Ground state of a quantum tree with five Dirichlet ends

The wires are AB, BC, BD, CE, CF, FG, HJ, IK, JL, LM, DO, DO, IO, LO of length 1; FH, HI, JO of length 2. On each, the Hamiltonian is −d²/dx². At an end marked O, ψ = 0. At the vertices A to M, ψ is continuous and its outgoing slopes add up to zero. Bound the lowest level λ₁.

Bounds are rounded outwards (lower ones down, upper ones up), and the tabulated energies are rounded up. Gaps come from the printed bounds.

The total length is 20, and cutting AB, CE, FG, IK or LM would isolate a part from O, so rearrangement onto an interval with one free end gives λ₁ ≥ π²/1600 ≥ 0.00616.

The torsion function w solves −w″ = 1. Its vertex values, named after the vertices, obey Σ(own − neighbour's)/ℓ = Σℓ/2, summed over a vertex's wires, of lengths ℓ:

2A − 2B = 1
−2A + 6B − 2C − 2D = 3
−2B + 6C − 2E − 2F = 3
−2B + 6D = 3
−2C + 2E = 1
−2C + 5F − 2G − H = 4
−2F + 2G = 1
−F + 4H − I − 2J = 5
−H + 5I − 2K = 4
−2H + 5J − 2L = 4
−2I + 2K = 1
−2J + 6L − 2M = 3
−2L + 2M = 1

So (A, B, C, D, E, F, G, H, I, J, K, L, M) = (1123, 1056, 1425, 419, 1492, 1526, 1593, 1058, 576, 730, 643, 499, 566)/134.

wire | ℓ | w, with x from the first end | maximum | ∫w | ∫w²
AB | 1 | 1123/134 − x²/2 | 8.381 at A | 8.21 | 67.5
BC | 1 | 528/67 + 218x/67 − x²/2 | 10.63 at C | 9.34 | 87.9
BD | 1 | 528/67 − 285x/67 − x²/2 | 7.881 at B | 5.59 | 33.1
CE | 1 | 1425/134 + x − x²/2 | 11.13 at E | 10.97 | 120.3
CF | 1 | 1425/134 + 84x/67 − x²/2 | 11.39 at F | 11.09 | 123.1
FG | 1 | 763/67 + x − x²/2 | 11.888 at G | 11.72 | 137.4
FH | 2 | 763/67 − 50x/67 − x²/2 | 11.39 at F | 19.95 | 201.1
HI | 2 | 529/67 − 107x/134 − x²/2 | 7.896 at H | 12.86 | 84.9
HJ | 1 | 529/67 − 261x/134 − x²/2 | 7.896 at H | 6.75 | 46.1
IK | 1 | 288/67 + x − x²/2 | 4.799 at K | 4.63 | 21.5
JL | 1 | 365/67 − 82x/67 − x²/2 | 5.448 at J | 4.67 | 22.1
LM | 1 | 499/134 + x − x²/2 | 4.224 at M | 4.06 | 16.5
DO | 1 | 419/134 − 176x/67 − x²/2 | 3.127 at D | 1.65 | 3.5
DO | 1 | 419/134 − 176x/67 − x²/2 | 3.127 at D | 1.65 | 3.5
IO | 1 | 288/67 − 509x/134 − x²/2 | 4.299 at I | 2.23 | 6.5
JO | 2 | 365/67 − 231x/134 − x²/2 | 5.448 at J | 6.11 | 23.7
LO | 1 | 499/134 − 216x/67 − x²/2 | 3.724 at L | 1.95 | 4.9

For a positive function, the least value of −w″/w is a lower bound (Barta), so λ₁ ≥ 1/max w ≥ 0.08411. As a trial state, w gives λ₁ ≤ ∫w/∫w² ≈ 123.4/1004, at most 0.1230.

Grounding one more vertex (ψ = 0 there) gives a lowest level of at most λ₂. The new torsion function peaks at 9.114 for A, 183/26 for B, 4.880 for C, 10.27 for D, 6.709 for E, 3.820 for F, 5.821 for G, 83/11 for H, 279/26 for I, 48/5 for J, 385/34 for K, 11.04 for L and 11.50 for M. With F grounded it has A = 7/2, B = 3, C = 5/2, D = 3/2, E = 3, G = 1/2, H = 29/8, I = 23/8, J = 53/16, K = 27/8, L = 85/32, M = 101/32 and peaks on HI, so Barta gives λ₂ ≥ 0.261.

With more digits, the energy of w is 123.44/1003.7 ≈ 0.12298, and its variance is 20/1003.7 − 0.12298² ≈ 0.004802. Temple's bound is 0.12298 − 0.004802/(0.261 − 0.12298), so λ₁ ≥ 0.0881, above Barta's 0.08411. Each further step solves −v″ = w and replaces w by v. The table gives its energy and variance, and Temple's bound both with λ₂ ≥ 0.261 and with λ₂ ≥ 0.34, which an exact count of levels proves.

step | upper | variance | lower, with 0.261 | with 0.34 | smaller gap/upper | time so far
1 | 0.12299 | 0.004802 | 0.0881 | 0.1008 | 18% | <1 ms
2 | 0.116452 | 0.000151 | 0.11540 | 0.11577 | 0.59% | 3 ms
3 | 0.1159573 | 1.36×10⁻⁵ | 0.115863 | 0.115896 | 0.053% | 6 ms
4 | 0.11590655 | 1.46×10⁻⁶ | 0.1158964 | 0.1159000 | 0.0057% | 9 ms